Bose–Hubbard model on the zigzag chain at fixed chemical potential: moment bootstrap

Each site of the infinite zigzag chain (short bonds join i to i + 1, and long bonds i to i + 2) holds any number of bosons, n = b†b. A site has 2 short bonds and 2 long bonds.
H = −Σ_short (b_i†b_j + h.c.) − ½ Σ_long (b_i†b_j + h.c.) + 10 Σ n_i(n_i − 1) − 8 Σ n_i.
Bound e, the lowest energy per site over all particle numbers.

Bounds and proved ranges are rounded outwards (lower ends down, upper ends up). Gaps come from the rounded bounds.

For a first lower bound, dropping (b_i − b_j)†(b_i − b_j) ≥ 0 from every bond leaves 10n(n − 1) − 11n on each site. For n = 0, 1, 2, … this convex function starts 0, −11, −2, 27, so e ≥ −11.

Trial states give the upper bounds −8 from mean-field theory, which has n = 1; −8.1976 from a product of clusters of 4 sites; −8.1547, −8.2978, −8.3013 and −8.3014 from matrix-product states of bond dimension 2, 4, 8 and 12.

The bootstrap works with the moments of a large periodic lattice's ground state, which stays a ground state when averaged over the space group, complex conjugation and the global phase. Let 1 be a neighbour of site 0 across a short bond and 2 be a neighbour across a long bond, and average over the choices. Then
e = −8⟨n⟩ + 10⟨b†²b²⟩ − 2⟨b₀†b₁⟩ − ⟨b₀†b₂⟩.
Minimizing this under constraints that the ground state obeys gives a lower bound. For any operators O, the matrix ⟨O†O′⟩ is positive (positivity), and ⟨[H, O]⟩ = 0 (stationarity). As no O can lower the energy, the matrix G(O, O′) = ½⟨O†[H, O′] + O′†[H, O]⟩ is positive too (stability). For example,
G(b, b) = 8⟨n⟩ − 20⟨b†²b²⟩ + 2⟨b₀†b₁⟩ + ⟨b₀†b₂⟩
G(b†, b†) = −8 + 32⟨n⟩ + 20⟨b†²b²⟩ − 2⟨b₀†b₁⟩ − ⟨b₀†b₂⟩
G(n, n) = 2⟨b₀†b₁⟩ + ⟨b₀†b₂⟩
G(b², b²) = −4⟨b†²b²⟩ − 40⟨b†³b³⟩ + 4⟨b₀†²b₀b₁⟩ + 2⟨b₀†²b₀b₂⟩
G(b†b², b†b²) = −12⟨b†²b²⟩ − 52⟨b†³b³⟩ − 20⟨b†⁴b⁴⟩ + 4⟨b₀†²b₀b₁⟩ + 2⟨b₀†²b₀b₂⟩ + 2⟨b₀†³b₀²b₁⟩ + ⟨b₀†³b₀²b₂⟩
G(b†², b†²) = 8 + 256⟨n⟩ + 244⟨b†²b²⟩ + 40⟨b†³b³⟩ − 8⟨b₀†b₁⟩ − 4⟨b₀†b₂⟩ − 4⟨b₀†²b₀b₁⟩ − 2⟨b₀†²b₀b₂⟩
G(b, b†b²) = −12⟨b†²b²⟩ − 20⟨b†³b³⟩ + 2⟨b₀†²b₀b₁⟩ + ⟨b₀†²b₀b₂⟩

The first rung is positivity for the operators 1, b₀², b₀³, and b, b† and n on site 0 and its 4 neighbours. Later rungs add stationarity and stability, which grow with the moments in use, and these groups of operators with their adjoints (not counting any that the first rung has):
hops (8 operators): b_i†b_j, n_j on bonds at site 0
far (48 operators): b within seven steps
two-step (20 operators): b_i†b_k for two-step paths that contain site 0, other than the hops
cubics (42 operators): b_i, n_i b_i, n_i b_j, b_i†b_j² on the hops' bonds
pairs (17 operators): b_i², b_i b_j there
quartics (25 operators): b_i†²b_i², b_i†²b_i b_j, n_i n_j there
integers: ⟨O†(n₀ − m)(n₀ − m − 1)O′⟩ is positive, for m = 0…3 and O of degree 2 or less
Each dual certificate is checked in interval arithmetic. Its residual is controlled by a priori bounds ⟨b†ᵏbᵏ⟩ ≤ 1.6, 0.86, 0.22, 0.097, … for k = 1, 2, …, which follow from G(bᵏ, bᵏ) ≥ 0.

Each row keeps the earlier constraints. Where there was a choice, the first column shows the gap that each candidate would leave, and the best was taken. Gaps to −8.3014 are relative to the size of the best trial state's hopping energy, which is 0.660.
gap if added | added | moments | largest matrix | e ≥ | gap | seconds (other candidates excluded)
– | first rung | 11 | 6 | −11.0251 | 413% | 0.02
– | stationarity and stability | 17 | 6 | −11.0251 | 413% | 0.02
hops 37%, far 413%, two-step 77%, cubics 30%, pairs 413%, quartics 323%, integers 408% | cubics | 95 | 26 | −8.4964 | 30% | 0.07
hops 15%, far 26%, two-step 22%, pairs 27%, quartics 14%, integers 11% | integers | 132 | 26 | −8.3767 | 11% | 0.1
hops 9.9%, far 4.1%, two-step 11%, pairs 11%, quartics 11% | far | 298 | 50 | −8.3282 | 4.1% | 0.6
hops 3.2%, two-step 4.0%, pairs 3.8%, quartics 3.9% | hops | 331 | 50 | −8.3228 | 3.2% | 1
two-step 2.6%, pairs 3.2%*, quartics 1.8% | quartics | 1099 | 50 | −8.3135 | 1.8% | 5
two-step 0.94%, pairs 1.8% | two-step | 1191 | 59 | −8.3076 | 0.94% | 6
– | pairs | 1191 | 59 | −8.3073 | 0.89% | 7
The last rung has 175 stationarity equations. Its gap is 21% without stability, 3.6% without cubics, 3.0% without far, 2.7% without hops, 2.6%* without quartics, 1.8% without two-step, 1.0% without stationarity, 1.0% without integers and 0.94% without pairs. An asterisk means that the solver stalled short of the optimum, and the entry is the best that was certified with those constraints or some of them.

Some optimal moments of the first and last rungs follow. They are uncertified, and quantities at an optimum use their unrounded values. Extremizing a moment on the last rung, with the energy held below the best trial state's, proves a range for it. A dash marks a first-rung moment that isn't in e, or a range that wasn't calculated.
moment | first rung | last rung | proved range
⟨n⟩ | 1.0500 | 1.0003 | 0.9959 to 1.0032
⟨b†²b²⟩ | 0.0525 | 0.0384 | 0.0340 to 0.0429
⟨b₀†b₁⟩ | 1.050 | 0.258 | 0.244 to 0.270
⟨b₀†b₂⟩ | 1.050 | 0.174 | –
⟨n₀n₁⟩ | – | 0.987 | –
⟨b†³b³⟩ | – | 0.0004 | –
At the last optimum, G(b, b†b²)² ≤ G(b, b) G(b†b², b†b²) reads 0.103² ≤ 7.92 × 0.256. The bounds leave open whether the density is exactly 1. Maximizing e under the same constraints, with no trial state, gives e ≤ −8.0444. In all, −8.3073 ≤ e ≤ −8.3014. Fitted to the last rung's moments, the operator A ≈ b₀ + 4.36n₀b₀ − 0.6 Σ_short b_j + 0.42 Σ_long b_j + 0.013n₀ Σ_short b_j − 0.034n₀ Σ_long b_j − 4.98 Σ_short n_j b_j + 1.95 Σ_long n_j b_j has ⟨A†A⟩ = 0.014 before rounding, against 1.0 for its first term alone, so its square is a nearly tight constraint.

With stationarity, stability, cubics, integers and far added, at other chemical potentials:
coefficient of Σ n | e ≥ | trial state's e | ⟨n⟩
2 | −0.203 | −0.158 | 0.16 to 0.39
−3 | −3.376 | −3.301 | 0.79 to 1.01
−13 | −13.383 | −13.301 | 0.99 to 1.17
−18 | −19.84 | −19.29 | 1.19 to 1.69